Slicing a valley into transverse oscillators

(a) A particle in two dimensions has H = −∇² + V with V = x⁴ + 3x³ + (x²/2 + 3)²(y − x)² (ħ²/2m = 1). E₀ is its lowest energy. Bound E₀ from below by solving for y at fixed x, and from above by a trial state.
(b) As in (a), with V = x⁴ + 4x³ + (x²/2 + 3)²(y − x)².

Bounds are rounded outwards (lower ones down, upper ones up). Gaps and percentages come from the rounded numbers as printed.

(a) At fixed x the y oscillator has energy at least x²/2 + 3. So E₀ is at least the lowest level of a particle on the line, for which now V = x⁴ + 3x³ + x²/2 + 3. For real W(x), integrating ‖ψ′ + Wψ‖² by parts gives H = A†A + U, with A = d/dx + W and U = V + W′ − W². As A†A ≥ 0, E₀ ≥ inf U, and a number lies under U if the difference can be written with no negative term.

With W = ax², U = (1 − a²)x⁴ + 3x³ + x²/2 + 2ax + 3, and inf U is largest near a = −0.101. For W = −x²/4,
  W′ = −x/2 and W² = x⁴/16
  U = 15x⁴/16 + 3x³ + x²/2 − x/2 + 3
  U + 7/2 = 15x⁴/16 + 3x³ + x²/2 − x/2 + 13/2 = (15/16)(x² + 8x/5 − 3/2)² + (73/80)(x + 160/73)² + 33/4672 ≥ 0
so E₀ ≥ −7/2 = −3.5.

With W = bx² + a, U = (1 − b²)x⁴ + 3x³ + (1/2 − 2ab)x² + 2bx + 3 − a², and inf U is largest near a = 2.00 and b = −0.512. For W = 2 − x²/2,
  W′ = −x and W² = x⁴/4 − 2x² + 4
  U = 3x⁴/4 + 3x³ + 5x²/2 − x − 1
  U + 9/8 = 3x⁴/4 + 3x³ + 5x²/2 − x + 1/8 = (3/4)(x² + 2x − 1/3)² + 1/24 ≥ 0
so E₀ ≥ −9/8 > −1.13.

With W = kx² + bx + a, U = (1 − k²)x⁴ + (3 − 2bk)x³ + (−2ak − b² + 1/2)x² + (2k − 2ab)x − a² + b + 3, and inf U is largest near a = 1.22, b = −1.34 and k = −0.975. For W = −x² − 3x/2 + 1,
  W′ = −2x − 3/2 and W² = x⁴ + 3x³ + x²/4 − 3x + 1
  U = x²/4 + x + 1/2
  U + 1/2 = x²/4 + x + 1 = (1/4)(x + 2)² ≥ 0
so E₀ ≥ −1/2 = −0.5.

Upper bound, in the plane. Under ψ², let x and y − κx be independent Gaussians with variances α and β, and means x₀ and 0. The Gaussian has ⟨H⟩ = 1/(4α) + 1/(4β) + κ²/(4β) + x₀⁴ + 3x₀³ + 6x₀²α + 9x₀α + 3α² + β(x₀⁴/4 + 3x₀²α/2 + 3x₀² + 3α²/4 + 3α + 9) + (1 − κ)²(x₀⁶/4 + 15x₀⁴α/4 + 3x₀⁴ + 45x₀²α²/4 + 18x₀²α + 15α³/4 + 9x₀² + 9α² + 9α), and α = 1/6, β = 1/6, κ = 1 and x₀ = −11/6 give E₀ ≤ 3/2 + 3/2 + 3/2 − 8417/1296 + 120625/31104 = 58585/31104 < 1.89.

So −0.50 ≤ E₀ ≤ 1.89, a gap of 25% of the zero-point energy (9.62). Numerically (uncertified) E₀ ≈ 1.073. On the same scale the lower bounds −3.50, −1.13 and −0.50 miss it by 48%, 23% and 16%, and the upper by 8.5%. The problem on the line has its level near −0.437, so slicing causes 96% of the best lower bound's miss.

(b) At fixed x the y oscillator has energy at least x²/2 + 3. So E₀ is at least the lowest level of a particle on the line, for which now V = x⁴ + 4x³ + x²/2 + 3.

With W = ax², U = (1 − a²)x⁴ + 4x³ + x²/2 + 2ax + 3, and inf U is largest near a = −0.0404. For W = −x²/10,
  W′ = −x/5 and W² = x⁴/100
  U = 99x⁴/100 + 4x³ + x²/2 − x/5 + 3
  U + 99/5 = 99x⁴/100 + 4x³ + x²/2 − x/5 + 114/5 = (99/100)(x² + 200x/99 − 8/3)² + (8611/4950)(x + 25905/8611)² + 6993/430550 ≥ 0
so E₀ ≥ −99/5 = −19.8.

With W = bx² + a, U = (1 − b²)x⁴ + 4x³ + (1/2 − 2ab)x² + 2bx + 3 − a², and inf U is largest near a = 4.41 and b = −0.547. For W = 4 − x²/2,
  W′ = −x and W² = x⁴/4 − 4x² + 16
  U = 3x⁴/4 + 4x³ + 9x²/2 − x − 13
  U + 84/5 = 3x⁴/4 + 4x³ + 9x²/2 − x + 19/5 = (3/4)(x² + 8x/3 − 4/5)² + (11/30)(x + 3)² + 1/50 ≥ 0
so E₀ ≥ −84/5 = −16.8.

With W = kx² + bx + a, U = (1 − k²)x⁴ + (4 − 2bk)x³ + (−2ak − b² + 1/2)x² + (2k − 2ab)x − a² + b + 3, and inf U is largest near a = 3.36, b = −1.54 and k = −0.951. For W = −x² − 2x + 5/2,
  W′ = −2x − 2 and W² = x⁴ + 4x³ − x² − 10x + 25/4
  U = 3x²/2 + 8x − 21/4
  U + 191/12 = 3x²/2 + 8x + 32/3 = (3/2)(x + 8/3)² ≥ 0
so E₀ ≥ −191/12 > −16.0.

Upper bound, in the plane. The Gaussian has ⟨H⟩ = 1/(4α) + 1/(4β) + κ²/(4β) + x₀⁴ + 4x₀³ + 6x₀²α + 12x₀α + 3α² + β(x₀⁴/4 + 3x₀²α/2 + 3x₀² + 3α²/4 + 3α + 9) + (1 − κ)²(x₀⁶/4 + 15x₀⁴α/4 + 3x₀⁴ + 45x₀²α²/4 + 18x₀²α + 15α³/4 + 9x₀² + 9α² + 9α), and α = 1/8, β = 1/8, κ = 1 and x₀ = −11/4 give E₀ ≤ 2 + 2 + 2 − 6247/256 + 48937/8192 < −12.4.

So −16.0 ≤ E₀ ≤ −12.4, a gap of 27% of the zero-point energy (13.4). Numerically (uncertified) E₀ ≈ −13.60. On the same scale the lower bounds −19.8, −16.8 and −16.0 miss it by 46%, 24% and 18%, and the upper by 9.0%. The problem on the line has its level near −15.67, so slicing causes 86% of the best lower bound's miss.